Frustrating spins 1/2 on an 11-site fragment of the face-centred cubic lattice

All 11 sites have spin s = 1/2. H = Σ J Sᵢ·Sⱼ over 22 bonds:
J = 2 on 1–3, 2–3, 3–8, 4–6, 5–7, 8–11, 9–11, 10–11
J = 1 on 1–4, 2–5, 3–6, 3–7, 4–9, 5–10, 6–11, 7–11
J = x on 1–6, 2–7, 6–8, 6–9, 7–8, 7–10
As x rises from 0, bound the first point x* at which the ground state's total spin changes.

Bounds are rounded outwards (lower ones down, upper ones up), and the intercepts and slopes of the states' lines are rounded up. Percentages come from the printed bounds.

Write H = A + xB. For x ≤ 0, Lieb–Mattis applies to the sublattices {1,2,6…10} and {3,4,5,11}, of spins 7×1/2 = 7/2 and 4×1/2 = 2, so S = 3/2. Let E be the lowest energy with S = 3/2, and F that of the other 5 sectors. Certified diagonalization (<0.1 s) gives, at x = 0:
S | multiplets | energy ≥ | slope ⟨B⟩ ≤
1/2 | 132 | −8.092 | 0.639
3/2 | 165 | −8.980 | 1.229
5/2 | 110 | −6.731 | 1.361
7/2 | 44 | −4.033 | 1.449
9/2 | 10 | 0.534 | 1.478
The one sector left out has energy ≥ 5.999.

Split B into solvable pieces, with S(…) summing spins:
  S₆·S(1,8,9) ≥ −(1/2)×(3/2 + 1) = −1.25; likewise S₇·S(2,8,10)
So B ≥ −2×1.25 = −2.5. By Weyl, F ≥ −8.092 − 2.5x while E's state at x = 0 gives E ≤ −8.979 + 1.229x, so x* ≥ 0.887/3.729 ≥ 0.237.

E and F are concave, so they lie above their chords and below their states' lines ⟨A⟩ + x⟨B⟩. The spin holds while one of E's lines is under F's chords, and has changed once one of F's lines is under E's chords. A coarse scan first finds the spin changed at x = 1.5, so start there.
x = 1.5: E ≥ −8.25 with line −6.676 − 1.048x, and F ≥ −8.326 (S = 1/2) with line −5.934 − 1.593x.
  −8.979 + 1.229x minus F's chord is −0.887 at 0 and 1.1905 at 1.5, so x* ≥ 1.5×0.887/2.0775 ≥ 0.64.
  −5.934 − 1.593x minus E's chord is 3.046 at 0 and −0.0735 at 1.5, so x* ≤ 1.5×3.046/3.1195 ≤ 1.47.
x = 1: E ≥ −8.061 with line −8.343 + 0.284x, and F ≥ −7.72 (S = 1/2) with line −7.639 − 0.08x.
  [0, 1] is safe: at worst, where two of E's lines meet at 0.636/0.945, −8.151 < −7.842.
  −8.343 + 0.284x minus F's chord is −0.339 at 1 and 0.409 at 1.5, so x* ≥ 1 + 0.5×0.339/0.748 ≥ 1.22.
  −5.934 − 1.593x minus E's chord is 0.534 at 1 and −0.0735 at 1.5, so x* ≤ 1 + 0.5×0.534/0.6075 ≤ 1.44.
x = 1.3: E ≥ −8.092 with line −7.417 − 0.518x, and F ≥ −8.041 (S = 1/2) with line −6.394 − 1.265x.
  [1, 1.3] is safe: at worst, at 1.3, −8.090 < −8.041.
  −7.417 − 0.518x minus F's chord is −0.0494 at 1.3 and 0.132 at 1.5, so x* ≥ 1.3 + 0.2×0.0494/0.1814 ≥ 1.354.
  −5.934 − 1.593x minus E's chord is 0.0871 at 1.3 and −0.0735 at 1.5, so x* ≤ 1.3 + 0.2×0.0871/0.1606 ≤ 1.409.
x = 1.38: E ≥ −8.142 with line −7.12 − 0.74x, and F ≥ −8.147 (S = 1/2) with line −6.23 − 1.388x.
  −7.12 − 0.74x minus F's chord is −0.041 at 1.3 and 0.0058 at 1.38, so x* ≥ 1.3 + 0.08×0.041/0.0468 ≥ 1.3700.
  −6.23 − 1.388x minus E's chord is 0.0576 at 1.3 and −0.00344 at 1.38, so x* ≤ 1.3 + 0.08×0.0576/0.06104 ≤ 1.3755.
x = 1.373: E ≥ −8.1369 with line −7.1463 − 0.7214x, and F ≥ −8.1368 (S = 1/2) with line −6.2458 − 1.3772x.
  −7.1463 − 0.7214x minus F's chord is −0.04312 at 1.3 and 0.0000178 at 1.373, so x* ≥ 1.3 + 0.073×0.04312/0.0431378 ≥ 1.3729.
  −6.2458 − 1.3772x minus E's chord is 0.0002044 at 1.373 and −0.004336 at 1.38, so x* ≤ 1.373 + 0.007×0.0002044/0.0045404 ≤ 1.3734.

So 1.3729 ≤ x* ≤ 1.3734. The width is 0.036% of the lower end, and Weyl's bound reached 17% of that end. To first order in x, S = 1/2 would cross at (−8.092 + 8.98)/(1.229 − 0.639) ≈ 1.51. Classical spins start to cant near 0.793. Further diagonalization finds a ground state with S = 1/2 at x = 1.38, 1.5, 2, 3, 5 and 10.